Counting the levels of CH⁶⁺ under −0.72 at R = 5

An electron in ℝ³ has H = −½Δ − 6/r_A − 1/r_B in atomic units, with A and B fixed 5 apart. How many states, not counting spin, lie below E = −0.72?

Intervals for energies are rounded outwards (lower ends down, upper ends up). The percentage comes from the printed numbers.

The united atom, of charge 7, has n < 35/6 there, or 1 + 4 + 9 + 16 + 25 = 55 states. The classical phase space holds 60.9. None of this is a proof.

With ξ = (r_A+r_B)/5, η = (r_B−r_A)/5 and axial angular momentum ±m, 2r_Ar_B(H + 0.72) splits into
X = −∂(ξ²−1)∂ + m²/(ξ²−1) + 9(ξ²−1) − 35ξ and Y = −∂(1−η²)∂ + m²/(1−η²) + 9(1−η²) − 25η.
Its positive prefactor keeps the number of negative directions, so each pair of eigenvalues with αᵢ + βⱼ < 0 is one level under −0.72, whose united-atom name has l = j+m and n = i+l+1. On Laguerre and Legendre series X and Y are diagonal plus squares. Dropping all squares gives αᵢ ≥ 6(2i+m+1) − m²/4 − 2275/36 and βⱼ ≥ l(l+1) − 25. Keeping the squares among the first N and L coefficients raises these floors, and setting the other coefficients to zero gives ceilings. That brackets the number of levels at each m:
N | L | m=0 | m=1 | m=2 | m=3 | m=4 | m≥5 | states | time
0 | 0 | 0–46 | 0–34 | 0–25 | 0–17 | 0–10 | 0–8 | 0–234 | 1 ms
2 | 3 | 6–40 | 5–26 | 4–19 | 3–12 | 1–4 | 0–1 | 32–164 | 8 ms
3 | 5 | 11–32 | 9–18 | 6–10 | 3–4 | 1 | 0 | 49–98 | 10 ms
4 | 7 | 15–23 | 10–13 | 6 | 3 | 1 | 0 | 55–69 | 10 ms
5 | 9 | 17–19 | 11 | 6 | 3 | 1 | 0 | 59–61 | 20 ms
6 | 12 | 17–18 | 11 | 6 | 3 | 1 | 0 | 59–60 | 20 ms
8 | 16 | 17 | 11 | 6 | 3 | 1 | 0 | 59 | 30 ms

Here are the eigenvalues, each certified to a unit in its last place, and the last β with which each α has a negative sum. All of them grow with m, so the first empty m ends the list.
m = 0: α = −38.5, −30.9, −20.5, −6.7, 9.8, 28.7, …; β = −16.4, −0.3, 12.9, 22.3, 28.5, 37.1, 48.3, …. −38.5 pairs up to 37.1 (1sσ to 6hσ); −30.9 pairs up to 28.5 (2sσ to 6gσ); −20.5 pairs up to 12.9 (3sσ to 5dσ); −6.7 pairs up to −0.3 (4sσ, 5pσ); 9.8 pairs up to −16.4 (5sσ).
m = 1: α = −37.4, −27.2, −14.5, 0.8, 18.5, …; β = −7.6, 7.2, 19.0, 27.9, 37.0, 48.3, …. −37.4 pairs up to 37.0 (2pπ to 6hπ); −27.2 pairs up to 19.0 (3pπ to 5fπ); −14.5 pairs up to 7.2 (4pπ, 5dπ); 0.8 pairs up to −7.6 (5pπ).
m = 2: α = −35.6, −23.2, −8.8, 8.0, …; β = 1.7, 15.4, 26.5, 36.7, …. −35.6 pairs up to 26.5 (3dδ to 5gδ); −23.2 pairs up to 15.4 (4dδ, 5fδ); −8.8 pairs up to 1.7 (5dδ).
m = 3: α = −33.3, −19.2, −3.1, …; β = 11.5, 24.5, 36.1, …. −33.3 pairs up to 24.5 (4fφ, 5gφ); −19.2 pairs up to 11.5 (5fφ).
m = 4: α = −30.6, −14.9, …; β = 22.1, 35.2, …. −30.6 pairs up to 22.1 (5gγ).
m = 5: α = −27.7, …; β = 33.9, …. No sum is negative.
That makes exactly 17 + 2×(11 + 6 + 3 + 1) = 59 states.

Compared with the united atom, 6hπ, 6hσ and 6gσ have sunk below −0.72. As 59 > 55, merging the nuclei, which does bound the ground state from below, fails for excited ones. The last level in is 6hπ, in [−0.732, −0.731], and the first out is 6gπ, in [−0.704, −0.703]. Phase space was 3.2% too high.

At R = 2.5, X's last terms become 2.25(ξ²−1) − 17.5ξ, and Y's 2.25(1−η²) − 12.5η.
m = 0: α = −30.72, −21.93, −15.57, −8.15, 1.74, 13.57, …; β = −7.32, 2.37, 9.61, 14.94, 22.12, 31.78, …. −30.72 pairs up to 22.12 (1sσ to 5gσ); −21.93 pairs up to 14.94 (2sσ to 5fσ); −15.57 pairs up to 14.94 (3sσ to 6fσ); −8.15 pairs up to 2.37 (4sσ, 5pσ); 1.74 pairs up to −7.32 (5sσ).
m = 1: α = −30.6, −21.4, −13.2, −4.0, 7.0, …; β = −1.7, 7.1, 14.3, 22.0, 31.8, …. −30.6 pairs up to 22.0 (2pπ to 5gπ); −21.4 pairs up to 14.3 (3pπ to 5fπ); −13.2 pairs up to 7.1 (4pπ, 5dπ); −4.0 pairs up to −1.7 (5pπ).
m = 2: α = −30.2, −20.3, −10.8, −0.2, …; β = 4.5, 13.2, 21.7, 31.7, …. −30.2 pairs up to 21.7 (3dδ to 5gδ); −20.3 pairs up to 13.2 (4dδ, 5fδ); −10.8 pairs up to 4.5 (5dδ).
m = 3: α = −29.7, −18.9, −8.2, …; β = 11.8, 21.2, 31.5, …. −29.7 pairs up to 21.2 (4fφ, 5gφ); −18.9 pairs up to 11.8 (5fφ).
m = 4: α = −28.9, −17.4, …; β = 20.6, 31.3, …. −28.9 pairs up to 20.6 (5gγ).
m = 5: α = −28.0, …; β = 31.1, …. No sum is negative.
That makes exactly 16 + 2×(10 + 6 + 3 + 1) = 56 states. From R = 5, the list gains 6fσ but loses 6hπ, 6hσ and 6gσ.

At R = 10, X's last terms become 36(ξ²−1) − 70ξ, and Y's 36(1−η²) − 50η.
m = 0: α = −64.3, −47.9, −26.3, −0.8, 27.8, 59.3, …; β = −35.2, −6.9, 18.0, 38.7, 52.4, 57.0, 67.0, …. −64.3 pairs up to 57.0 (1sσ to 6hσ); −47.9 pairs up to 38.7 (2sσ to 5fσ); −26.3 pairs up to 18.0 (3sσ to 5dσ); −0.8 pairs up to −6.9 (4sσ, 5pσ); 27.8 pairs up to −35.2 (5sσ).
m = 1: α = −57.6, −38.2, −14.5, 12.6, 42.8, …; β = −20.2, 6.5, 29.5, 47.7, 58.4, …. −57.6 pairs up to 47.7 (2pπ to 5gπ); −38.2 pairs up to 29.5 (3pπ to 5fπ); −14.5 pairs up to 6.5 (4pπ, 5dπ); 12.6 pairs up to −20.2 (5pπ).
m = 2: α = −50.5, −28.5, −2.8, 26.0, …; β = −4.9, 20.1, 41.2, 57.0, …. −50.5 pairs up to 41.2 (3dδ to 5gδ); −28.5 pairs up to 20.1 (4dδ, 5fδ); −2.8 pairs up to −4.9 (5dδ).
m = 3: α = −42.9, −18.7, 8.8, …; β = 10.6, 34.1, 53.4, …. −42.9 pairs up to 34.1 (4fφ, 5gφ); −18.7 pairs up to 10.6 (5fφ).
m = 4: α = −35.0, −8.8, …; β = 26.5, 48.5, …. −35.0 pairs up to 26.5 (5gγ).
m = 5: α = −26.8, …; β = 42.8, …. No sum is negative.
That makes exactly 16 + 2×(10 + 6 + 3 + 1) = 56 states. From R = 5, the list loses 6hπ and 6gσ.